Interstitial ordering on the honeycomb lattice, with a hard core, V₇ and V₉

The infinite honeycomb lattice consists of the integer points (x, y) with x − y not divisible by 3, with metric R² = x² + xy + y². Each site has an occupation n = 0 or 1, and H = Σ V nᵢnⱼ, counting each pair once, with couplings labelled by symmetry class. No two particles may form a pair of class 1, 2, 3, 4, 5 or 6. The particles model guest atoms in one gallery of prismatic sites, ignoring any lower symmetry of the host.

class | R² | example | pairs per site
1 | 1 | (1,0) to (0,1) | 3/2
2 | 3 | (2,0) to (0,1) | 3
3 | 4 | (−1,0) to (1,0) | 3/2
4 | 7 | (−2,0) to (0,1) | 3
5 | 9 | (−2,0) to (1,0) | 3
6 | 12 | (−2,0) to (0,2) | 3
7 | 13 | (4,0) to (0,1) | 3
9 | 19 | (−2,0) to (1,2) | 3

Bound the least energy per site E₀ at each filling θ from 0 to close packing, for (V₇, V₉) = (−3, 2), (5, 3), (5, −2) and (10, −3).

With spatial averages θ = ⟨n⟩ and P = ⟨nᵢnⱼ⟩, the energy per site is E = 3V₇P₇ + 3V₉P₉. An inequality that holds in every state of a small cluster can be averaged over all the cluster's symmetry images. That makes it a linear constraint on these moments in any configuration, periodic or not. Below, a, b, c, … are the values on a cluster's sites, in order, and brackets give the classes of their pairs. Coexisting domains of two structures attain the chord between their points (θ, E). Kanamori's method proves a chord to be E₀ by writing E minus the chord as a sum of nonnegative terms.

For (−3, 2), E = −9P₇ + 6P₉. A search of periodic cells suggests these structures, with moments (θ, P₇, P₉):
I: the empty lattice; (0, 0, 0); E = 0
II: particles only where 2x + 7y ≡ 1, 14 mod 36 (24-site cell); (1/12, 1/24, 0); E = −3/8
III: particles only where 4x − y ≡ 1, 17 mod 33 (22-site cell); (1/11, 1/33, 1/66); E = −2/11

On the 4-site cluster a (2,−2), b (1,0), c (−3,1), d (0,2) [ab, ad, bd excluded; bc, cd in class 7; ac in 9], the integer N = a+b−c+d has ⟨N⟩ = 2θ and ⟨N²⟩ = 4θ − 4P₇ − 2P₉, so N(N−1) ≥ 0 gives L₁ = θ − 2P₇ − P₉ ≥ 0.
Chord I–II is exact, as E + (9/2)θ = (9/2)L₁ + (21/2)P₉ ≥ 0.
On the 14-site cluster a (1,−1), b (3,−1), c (1,0), d (2,0), e (4,0), f (−1,1), g (0,1), k (2,1), l (3,1), m (0,2), o (1,2), p (−1,3), r (1,3), s (0,4), add these lines, whose means follow the arrows:
  3(e + s) − (a + b + c + d + f + g + k + l + m + o + p + r) → −6θ
  −3(ae + cs + eg + fs) → −12P₇
  −3(bs + ep) → −6P₉
  ar + bp + fl − 3es → 0, in a further class 8, with R² = 16
Over 29 allowed states the least sum is −1, so L₂ = 1 − 6θ − 12P₇ − 6P₉ ≥ 0.
On a (2,−2), b (3,−2), c (0,−1), d (1,−1), e (3,−1), f (4,−1), g (−1,0), k (1,0), l (2,0), m (4,0), o (−1,1), p (0,1), r (2,1), s (3,1), t (0,2), u (1,2), v (−1,3), w (1,3), add:
  3(c + f) − 2(a + b + d + e + k + l + o + p + r + s + t + u + v + w) → −22θ
  2(as + au + bo + bt) − 3(cu + cv + ft + fw) → −4P₇
  5(gw + mv) + 2(av + bw) − 3(cs + fo) → 8P₉
  2(dw + ev + os) − 6cf → 0, in class 8
  3(cw + fv) + 2(aw + bv) − 5(cm + fg) → 0, in a further class 10, with R² = 21
Over 54 allowed states the least sum is −2, so L₃ = 1 − 11θ − 2P₇ + 4P₉ ≥ 0.
Chord II–III is exact, as E − ((51/2)θ − 5/2) = (2/5)L₂ + (21/10)L₃ ≥ 0.
On a (2,−2), b (3,−2), c (0,−1), d (1,−1), e (3,−1), f (−1,0), g (1,0), k (2,0), l (−1,1), m (0,1), o (2,1), p (0,2), r (1,2) [72 pairs excluded; ar, bl, bp, cr, ef, fo in 7], N = a+b+c+d+e+f+g+k+l+m+o+p+r has ⟨N⟩ = 13θ and ⟨N²⟩ = 13θ + 12P₇, so (N−1)(N−2) ≥ 0 gives L₄ = 1 − 13θ + 6P₇ ≥ 0.
Also 1/11 − θ = (1/55)L₂ + (3/110)L₃ + (1/22)L₄, so III is close-packed.

So at chemical potential μ the ground state has θ = 1/12 for −9/2 < μ < 51/2. A linear program at fixed θ also bounds E₀, starting from the range that the one-site moment leaves each term alone (Fréchet's inequalities). The table gives its bound at the θ of II and III as larger clusters are admitted, and the worst gap there, relative to |E| = 3/8 of II.

θ | 1/12 | 1/11 | gap
each term alone (Fréchet) | −3/4 | −9/11 | 170%
plus L on ≤ 4 sites | −3/8 | −9/22 | 61%
plus L on ≤ 13 sites | −3/8 | −9/22 | 61%
plus L on ≤ 14 sites | −3/8 | −15/44 | 42%
plus L on ≤ 18 sites | −3/8 | −2/11 | 0

For (5, 3), E = 15P₇ + 9P₉. The candidates are:
I: θ = 0, E = 0
IV: particles only at (5,−3), (0,1), (5,1), (1,5), with periods (9,0), (0,9) (54-site 3√3×3√3 cell); (2/27, 0, 0); E = 0
V: particles only where 4x − y ≡ 1, 17 mod 36 (24-site cell); (1/12, 1/72, 0); E = 5/24
III: θ = 1/11, E = 13/22

Chord I–IV is exact, as E = 15P₇ + 9P₉ ≥ 0.
On a (2,−2), b (3,−2), c (1,−1), d (3,−1), e (4,−1), f (−1,0), g (1,0), k (2,0), l (4,0), m (−1,1), o (0,1), p (2,1), r (3,1), s (−2,2), t (0,2), u (1,2), v (1,3), w (2,3), β (0,4), add:
  3(s + β) − (f + w) − 3(a + l) − 4(b + c + d + e + g + k + m + o + p + r + t + u + v) → −54θ
  7(ar + cl) + 4(bm + bt + et + ev) + 3(au + lo) + df + dw + fp + gw + mβ + sv − 3(gβ + ps) → 36P₇
  4(bv + em) + fv + mw − 3(ds + dβ) → 4P₉
  4(cv + mr) − 4(as + lβ) → 0, in class 8
  3(av + lm) + bw + cw + ef + fr + fβ + sw − 3(bs + cβ + eβ + rs) → 0, in class 10
Over 82 allowed states the least sum is −4, so L₅ = 2 − 27θ + 18P₇ + 2P₉ ≥ 0.
Chord IV–V is exact, as E − ((45/2)θ − 5/3) = (5/6)L₅ + (22/3)P₉ ≥ 0.
Chord V–III is not proved: E − ((101/2)θ − 187/46) = (27/23)L₃ + (133/46)L₄ + (99/23)P₉ ≥ 0 falls 3/46 short, at moments (2/23, 1/46, 0) for which no structure was found.
So θ = 2/27 for 0 < μ < 45/2. This leaves out the structures next to an unproved chord. At θ = 1/11 the linear program's bound, with Fréchet's inequalities always kept, drops from 13/22 to 5/11 without L₃ and 195/418 without L₄. No other single L matters there.

For (5, −2), E = 15P₇ − 6P₉. The candidates are:
I: θ = 0, E = 0
VI: particles only where 7x − y ≡ 1, 20 mod 45 (30-site cell); (1/15, 0, 1/30); E = −1/5
III: θ = 1/11, E = 4/11

On (2,−3), (4,0), (0,2) [bc excluded; ab, ac in 9], (b+c−a)(b+c−a−1) ≥ 0 gives L₆ = θ − 2P₉ ≥ 0.
Chord I–VI is exact, as E + 3θ = 3L₆ + 15P₇ ≥ 0.
On a (2,−2), b (3,−2), c (0,−1), d (1,−1), e (3,−1), f (4,−1), g (−1,0), k (1,0), l (2,0), m (4,0), o (−1,1), p (0,1), r (2,1), s (3,1), t (−2,2), u (0,2), v (1,2), w (3,2), β (−1,3), γ (1,3), ζ (2,3), η (0,4), add:
  2β + o + γ − (c + g + w + ζ) − 2(a + b + d + e + f + k + l + m + p + r + s + u + v) → −26θ
  2(as + av + bu + dm + fu + mp) + cv + eg + eζ + gr + kζ + pw − (cβ + wβ) → 16P₇
  cs + dw − (bγ + fo) − 2(aβ + gγ + mβ + oζ) → −8P₉
  2(bw + cf) − (dγ + os) − 2eβ → 0, in class 8
  2(aw + bζ + cm + fg) + dζ + gs − (aγ + mo) − 2(bβ + cγ + fβ + ow) → 0, in class 10
  aζ + gm − (cη + tw) → 0, in a further class 11, with R² = 25
Over 118 allowed states the least sum is −2, so L₇ = 1 − 13θ + 8P₇ − 4P₉ ≥ 0.
On a (2,−2), b (3,−2), c (0,−1), d (1,−1), e (3,−1), f (4,−1), g (−1,0), k (1,0), l (2,0), m (4,0), o (−1,1), p (0,1), r (2,1), s (3,1), t (−2,2), u (0,2), v (1,2), w (3,2), β (−2,3), γ (−1,3), ζ (1,3), η (2,3), κ (−1,4), ξ (0,4), add:
  −(d + e + o + s + γ + ζ) − 2(a + b + c + f + g + m + t + w + β + η + κ + ξ) − 4(k + l + p + r + u + v) → −54θ
  2(av + bu + cv + fu + gr + kη + kξ + lβ + lκ + mp + pw + rt) + as + bo + cγ + dm + dβ + eg + eη + fζ + oξ + sκ + tζ + wγ → 36P₇
  −(aγ + bζ + cs + dw + dκ + et + eξ + fo + gζ + mγ + oη + sβ) → −12P₉
  at + bw + cf + gκ + mξ + βη − 2(dζ + eγ + os) → 0, in class 8
  aw + aβ + bt + bη + cm + cκ + fg + fξ + gξ + mκ + tη + wβ − (aζ + bγ + cζ + dη + dξ + eβ + eκ + fγ + gs + mo + ow + st) → 0, in class 10
Over 158 allowed states the least sum is −4, so L₈ = 2 − 27θ + 18P₇ − 6P₉ ≥ 0.
Chord VI–III is exact, as E − ((93/4)θ − 7/4) = (3/4)L₇ + (1/2)L₈ ≥ 0.
So θ = 1/15 for −3 < μ < 93/4.

For (10, −3), E = 30P₇ − 9P₉. The candidates are:
I: θ = 0, E = 0
VI: θ = 1/15, E = −3/10
IV: θ = 2/27, E = 0
V: θ = 1/12, E = 5/12
III: θ = 1/11, E = 17/22

Chord I–VI is exact, as E + (9/2)θ = (9/2)L₆ + 30P₇ ≥ 0.
Chord VI–IV is exact, as E − ((81/2)θ − 3) = (3/2)L₈ + 3P₇ ≥ 0.
Chord IV–V is exact, as E − (45θ − 10/3) = (1/8)L₅ + (37/24)L₈ ≥ 0.
Chord V–III is exact, as E − (47θ − 7/2) = (1/2)L₄ + (3/2)L₈ ≥ 0.
So θ = 1/15 for −9/2 < μ < 81/2, θ = 2/27 for 81/2 < μ < 45 and θ = 1/12 for 45 < μ < 47.

The searches whose results were kept took 0.6 s, with candidate clusters and inequalities already listed.